Two-sided bounds for a Dirac particle in the Deutsch potential

In the continuum in two dimensions (ħ = c = 1, unit mass), the radial Dirac equations are G′ + κG/r = (1 + E − V)F and F′ − κF/r = (1 − E + V)G, with V = −1.5(1 − e^(−0.2r))/r. Bound the lowest level above −1 for κ = −1/2, κ = −3/2 and κ = 1/2. Errors are relative to the binding energy 1 − E.

Bounds are rounded outwards (lower ones down, upper ones up). Errors come from the printed numbers.

Eliminating F shows that Q = ∫[(G′ + κG/r)²/(1 + E − V) + (1 − E + V)G²] dr vanishes on an eigenfunction. Its denominator is positive for E > −1, as V ≤ 0. Completing the square with any guess y(r) for −F/G gives Q ≥ ∫(1 + y²)(L − E)G² dr, where L = V + (1 − y² + y′ − 2κy/r)/(1 + y²). So E ≥ inf L. Since Q falls as E rises, any G with Q < 0 at a trial energy under 1 puts a level below it (Talman's minimax). Averages are taken in G². From a simple start, and with coefficients from convex optimization, each step adds the term that does best and can be rounded and proved in interval arithmetic, with near ties going to the shorter formula. A few of the others, picked by rank, are compared with it, using unrounded and uncertified optima. The tables give L at a few radii, the lower bound's error, and the time to round and prove it. Errors are measured from the middle of a validated node count's interval.

Take κ = −1/2.
1. With y = 0.1, L = V + (0.99 + 0.1/r)/1.01 ≥ 0.782, tightest at r ≈ 2.1.
2. Adding e^(−0.2r) removes 97% of the error. That gain would be 98% as large with r e^(−0.1r) and 45% with r/(1 + r). With y = 0.238 − 0.229e^(−0.2r), y′ + y/r = 0.238/r + 0.0458(r − 5)e^(−0.2r)/r and L ≥ 0.81054, tightest at r ≈ 1.3 and 5.9.
3. Adding r/(100 + r²) removes 71% of the error. That gain would be 89% as large with e^(−r) and 42% with e^(−0.5r). With y = 0.315 − 0.3112e^(−0.2r) − 1.181r/(100 + r²), y′ + y/r = 0.315/r + 0.06224(r − 5)e^(−0.2r)/r − 236.2/(100 + r²)² and L ≥ 0.8112, tightest at r ≈ 1.1 and 4.4.
4. Adding e^(−2r) removes 66% of the error. That gain would be 86% as large with r/√(1 + r²) and 21% with r e^(−0.5r). With y = 0.315 − 0.3118e^(−0.2r) − 1.184r/(100 + r²) − 0.0032e^(−2r), y′ + y/r = 0.315/r + 0.06236(r − 5)e^(−0.2r)/r − 236.8/(100 + r²)² + 0.0032(2 − 1/r)e^(−2r) and L ≥ 0.811373, tightest at r ≈ 1.0 and 4.2.
A node count gives 0.8114640 < E < 0.8114641.
step | L(0.4) | L(1.5) | L(3.2) | L(5.7) | L(10) | error | time
1 | 0.939 | 0.787 | 0.790 | 0.819 | 0.860 | 16% | 10 ms
2 | 0.81899 | 0.81065 | 0.81126 | 0.81055 | 0.81391 | 0.49% | 90 ms
3 | 0.81380 | 0.81131 | 0.81131 | 0.81129 | 0.81135 | 0.14% | 0.1 s
4 | 0.811933 | 0.811435 | 0.811425 | 0.811468 | 0.811530 | 0.048% | 0.2 s
G = √r e^(−0.25r) has ⟨V⟩ = −3/14 ≈ −0.214286 and ⟨0.25²/(1.8166 − V)⟩ ≈ 0.030790, whose sum is below −0.1834, so E ≤ 0.8166 (2.7%). G = √r e^(−0.442√(r² + 25)) has ⟨V⟩ ≈ −0.21935692 and ⟨(0.442r/√(25 + r²))²/(1.811489 − V)⟩ ≈ 0.03084587, whose sum is below −0.188511, so E ≤ 0.811489 (0.013%). The Schrödinger equation gives about 0.8115604, rest mass included, which these bounds exclude even without the node count.

Take κ = −3/2.
1. With y = 0.14, L = V + (0.9804 + 0.42/r)/1.0196 ≥ 0.854, tightest at r ≈ 5.1.
2. Adding r/√(100 + r²) removes 94% of the error. That gain would be 99% as large with e^(−0.2r). With y = 0.04 + 0.1954r/√(100 + r²), y′ + 3y/r = 0.12/r + 0.1954(400 + 3r²)/(100 + r²)^(3/2) and L ≥ 0.86726, tightest at r ≈ 4.2 and 10.
3. Adding r/(5 + r) removes 88% of the error. That gain would be 91% as large with r e^(−r). The constant drops out. With y = 0.09r/√(100 + r²) + 0.1687r/(5 + r), y′ + 3y/r = 0.09(400 + 3r²)/(100 + r²)^(3/2) + 0.1687(20 + 3r)/(5 + r)² and L ≥ 0.867969, tightest at r ≈ 7.8.
A node count gives 0.8680695 < E < 0.8680696.
step | L(2) | L(3.8) | L(6.2) | L(9.4) | L(10) | error | time
1 | 0.920 | 0.860 | 0.856 | 0.870 | 0.873 | 11% | 10 ms
2 | 0.87562 | 0.86734 | 0.86756 | 0.86730 | 0.86727 | 0.61% | 80 ms
3 | 0.868043 | 0.868031 | 0.868013 | 0.868040 | 0.868104 | 0.076% | 0.1 s
G = r^(3/2) e^(−0.29r) has ⟨V⟩ = −101297/593190 ≈ −0.170767 and ⟨0.29²/(1.8705 − V)⟩ ≈ 0.041216, whose sum is below −0.1295, so E ≤ 0.8705 (1.8%). G = r^(3/2) e^(−0.407√(r² + 36)) has ⟨V⟩ ≈ −0.17288166 and ⟨(0.407r/√(36 + r²))²/(1.868087 − V)⟩ ≈ 0.04096833, whose sum is below −0.131913, so E ≤ 0.868087 (0.013%).

Take κ = 1/2.
1. With y = −0.92/r + 0.13, y′ − y/r = 1.84/r² − 0.13/r and L ≥ 0.852, tightest at r ≈ 5.0.
2. Adding r/√(100 + r²) removes 95% of the error. That gain would be 99.9% as large with 1/(5 + r). With y = −0.923/r + 0.03 + 0.2012r/√(100 + r²), y′ − y/r = 1.846/r² − 0.03/r − 0.2012r²/(100 + r²)^(3/2) and L ≥ 0.86587, tightest at r ≈ 4.1 and 10.
3. Adding 1/(5 + r) removes 83% of the error. That gain would be 95% as large with r/(2 + r). With y = −0.923/r + 0.155 + 0.098r/√(100 + r²) − 0.815/(5 + r), y′ − y/r = 1.846/r² − 0.155/r − 0.098r²/(100 + r²)^(3/2) + 0.815(5 + 2r)/(r(5 + r)²) and L ≥ 0.86654, tightest at r ≈ 3.0 and 7.2.
A node count gives 0.8666736 < E < 0.8666737.
step | L(1) | L(3.6) | L(6.1) | L(9.2) | L(10) | error | time
1 | 1.012 | 0.859 | 0.854 | 0.869 | 0.873 | 11% | 50 ms
2 | 0.8936 | 0.86600 | 0.86617 | 0.86591 | 0.86588 | 0.60% | 0.1 s
3 | 0.86737 | 0.86657 | 0.86657 | 0.86667 | 0.86681 | 0.10% | 0.3 s
G = r^(3/2) e^(−0.29r) has ⟨V⟩ = −101297/593190 ≈ −0.170767 and ⟨(2/r − 0.29)²/(1.869 − V)⟩ ≈ 0.039758, whose sum is below −0.131, so E ≤ 0.869 (1.7%). G = r^(3/2) e^(−0.414√(r² + 36)) has ⟨V⟩ ≈ −0.17384183 and ⟨(2/r − 0.414r/√(36 + r²))²/(1.866692 − V)⟩ ≈ 0.04053306, whose sum is below −0.133308, so E ≤ 0.866692 (0.014%).

Without the node counts, the best bounds above put E(−3/2) − E(−1/2) between 0.05648 and 0.05672, and E(1/2) − E(−3/2) between −0.00155 and −0.00127, which fixes the sign of this spin–orbit splitting.